NH₃⁹⁺ as a chain of two pairs: a two-sided bound from Temple's inequality, with the next level bounded by Sturmians

An electron moves around these fixed nuclei, with positions (x, y, z) in bohr:
  1: charge 7 at (0, 0, −0.006)
  2: charge 1 at (0, 0, 0.314)
  3: charge 1 at (0, 0, 0.794)
  4: charge 1 at (0, 0, 1.114)
E is the ground-state energy. In atomic units, without the constant repulsion between the nuclei, H = −∇²/2 + V, where V is the sum over the nuclei of −(charge)/(distance from the nucleus). Write Δ for ∇².
A variational calculation with many Gaussians gives E ≈ −29.750 (computed). It guides the search, but the proof does not rely on it. The task is to bound E from both sides, without a basis set. Proved bounds are rounded outwards at each step, and the window comes from the printed bounds.

Let E₁ be the next level among states that are even in x and y, as the lowest one is. On these states (H − E)(H − E₁) ≥ 0, as no level lies between. For a trial state with mean ⟨H⟩ < E₁ and variance σ² = ⟨H²⟩ − ⟨H⟩², that gives
  ⟨H⟩ − σ²/(E₁ − ⟨H⟩) ≤ E ≤ ⟨H⟩ (Temple's inequality).
E₁ may be replaced by a proved lower bound that is still above ⟨H⟩, but not by a variational estimate, which is too high. So first bound E₁ from below.

Let T = (k² − ∇²)/2. By the Birman–Schwinger principle, H has as many levels below −k²/2 as −kT⁻¹V has eigenvalues above k. For one nucleus of charge Z, that operator's eigenvalues are Z/n, and its eigenfunctions are the Sturmians of shell n, which are hydrogen-like orbitals that all have the exponent k. Keep the shells n ≤ N on each nucleus, and raise its other eigenvalues to Z/(N + 1). In the inner product ⟨f|T|g⟩, that gives
  −kT⁻¹V ≤ C + F,
where the number C is the sum of Z/(N + 1) over the nuclei, and F is the sum of Z(1/n − 1/(N + 1)) times the projection on each shell that is kept. F has finite rank, so its eigenvalues are those of a small matrix of the Sturmians' overlaps. These are polynomials times exponentials, such as (1 + kR) exp(−kR) for two 1s Sturmians a distance R apart. If C plus F's second largest eigenvalue on these states is at most k, then E₁ ≥ −k²/2. Here are the smallest such k, rounded up, as shells are added:
  N | size of the matrix | C | k | F's two largest eigenvalues | −k²/2, rounded down
  1 | 4 | 5.000 | 5.75 | 3.617, 0.746 | −16.6
  2 | 12 | 3.333 | 5.08 | 4.969, 1.740 | −13.0
One more step, not shown, raises the bound by less than 5% of its distance from the computed E, so it is not kept. At k = 5.08, the condition was verified in interval arithmetic, which proves E₁ ≥ −13.

Terms that are alike share a coefficient, and are written as sums:
  Σ is over all the nuclei
  Σ_D is over nucleus 4
  Σ_K is over the pair (1, 2), 0.32 apart
  Σ_L is over the pair (3, 4), 0.32 apart
  Σ_M is over the pair (2, 3), 0.48 apart
Inside a sum, a is the electron's distance from the first nucleus and b from the second. So |∇a| = 1 and Δa = 2/a, and c = ∇a·∇b is the cosine of the angle between the directions to the two nuclei. Also r² = x² + y² + z².

Now take ψ = P, with P a combination of Slater-like functions, so that Hψ = VP − ΔP/2. The variance is the mean square of Hψ/ψ − ⟨H⟩, the deviation of the local energy. The tables of regions show where that is large, but do not steer the search. Each round scans a fixed list of functions, with exponents and constants sized from the variational calculation, skipping any that are nearly combinations of those in use. Of the candidates that do not raise ⟨H⟩ too far, it keeps the one that gives the least σ². The others shown are sampled afterwards, favouring a low σ² or ⟨H⟩ but leaving out near-ties with the one kept. These rounds are only computed, and the last state is then treated rigorously.

Using the computed E, draw an exponent at random near 0.9√(−2E), and round it. Start with equal orbitals on all the nuclei, P = Σ(exp(−7.3a)).
Then ⟨H⟩ ≈ −12.07 and σ² ≈ 1100. As ⟨H⟩ is above −13, this gives no lower bound yet.

Round 1. The variance comes from these regions:
  region | probability | share of σ² | mean deviation there
  within 0.1 of nucleus 1 | 4% | 3% | −28
  within 0.1 of nucleus 2 | 4% | 24% | 49
  within 0.1 of nucleus 3 | 4% | 28% | 60
  within 0.1 of nucleus 4 | 4% | 30% | 70
  in between | 67% | 12% | −5
  over 0.3 from every nucleus | 17% | 3% | −14
Some of the candidates have these Laplacians:
  f = Σ_D(exp(−10a)), Δf = Σ_D((100 − 20/a) exp(−10a)).
  f = Σ_K(exp(−7.3a)/(0.5 + b)), Δf = Σ_K((−14.6/(a(0.5 + b)) + 53.29/(0.5 + b) − 2/(b(0.5 + b)²) + 14.6c/(0.5 + b)² + 2/(0.5 + b)³) exp(−7.3a)).
  f = Σ_L(exp(−3.65a − 7.3b)), Δf = Σ_L((−7.3/a − 14.6/b + 13.3225(5 + 4c)) exp(−3.65a − 7.3b)).
  f = Σ_M(ab exp(−3.65a − 3.65b)), Δf = Σ_M((2a/b + 2b/a − 7.3a(2 + c) − 7.3b(2 + c) + 2c + 26.645ab(1 + c)) exp(−3.65a − 3.65b)).
  f = exp(−10√(0.1 + r²)), Δf = (100r²/(0.1 + r²) + 10r²/((0.1 + r²)√(0.1 + r²)) − 30/√(0.1 + r²)) exp(−10√(0.1 + r²)).
With the coefficients that minimize σ² for each of the 90 candidates, the results include:
  function | its coefficient | ⟨H⟩ | σ²
  Σ_D(exp(−10a)) | −0.64 | −14.76 | 900
  Σ_K(exp(−7.3a)/(0.5 + b)) | 400 | −29.26 | 34.4
  Σ_L(exp(−3.65a − 7.3b)) | −2.1 | −16.43 | 969
  Σ_M(ab exp(−3.65a − 3.65b)) | 99 | −15.13 | 106
  exp(−10√(0.1 + r²)) | 87 | −26.88 | 462
Keep Σ_K(exp(−7.3a)/(0.5 + b)). Rounded, P = Σ(exp(−7.3a)) + 400 Σ_K(exp(−7.3a)/(0.5 + b)).
Then ⟨H⟩ ≈ −29.3 and σ² ≈ 34. Temple's correction is about 34/16 ≈ 2.1.

Round 2. The variance comes from these regions:
  region | probability | share of σ² | mean deviation there
  within 0.1 of nucleus 1 | 19% | 33% | 4
  within 0.1 of nucleus 2 | 1% | 10% | 12
  over 0.3 from every nucleus | 11% | 9% | −5
  elsewhere | 69% | 48% | −0.6
Some of the candidates have these Laplacians:
  f = Σ_K(b exp(−7.3a)), Δf = Σ_K((2/b − 14.6b/a + 53.29b − 14.6c) exp(−7.3a)).
  f = Σ_K(exp(−7.3a)/(0.2 + b)), Δf = Σ_K((−14.6/(a(0.2 + b)) + 53.29/(0.2 + b) − 2/(b(0.2 + b)²) + 14.6c/(0.2 + b)² + 2/(0.2 + b)³) exp(−7.3a)).
  f = Σ_L(exp(−7.3b)/(0.5 + a)), Δf = Σ_L((−14.6/(b(0.5 + a)) + 53.29/(0.5 + a) − 2/(a(0.5 + a)²) + 14.6c/(0.5 + a)² + 2/(0.5 + a)³) exp(−7.3b)).
  f = Σ_D(a² exp(−7.3a)), Δf = Σ_D((6 − 43.8a + 53.29a²) exp(−7.3a)).
With the coefficients that minimize σ² for each of the 89 candidates, the results include:
  function | its coefficient | ⟨H⟩ | σ²
  Σ_K(b exp(−7.3a)) | 270 | −29.66 | 5.98
  Σ_K(exp(−7.3a)/(0.2 + b)) | −20 | −29.53 | 17.4
  Σ_L(exp(−7.3b)/(0.5 + a)) | no gain (meaning under about 1%)
  Σ_D(a² exp(−7.3a)) | no gain
Keep Σ_K(b exp(−7.3a)). Rounded, P = Σ(exp(−7.3a)) + 200 Σ_K(exp(−7.3a)/(0.5 + b)) + 270 Σ_K(b exp(−7.3a)).
Then ⟨H⟩ ≈ −29.65 and σ² ≈ 6.0. Temple's correction is about 6.0/17 ≈ 0.35.
In one more round, the best candidate needs very large coefficients, so stop here.

For the last state kept, integration with interval arithmetic on boxes, with separate bounds at the nuclei and far away, gives −29.664 ≤ ⟨H⟩ ≤ −29.635 and σ² ≤ 6.07. Temple's correction is at most 6.07/16.6 ≤ 0.366, which proves −30.030 ≤ E ≤ −29.635, a window of 0.40.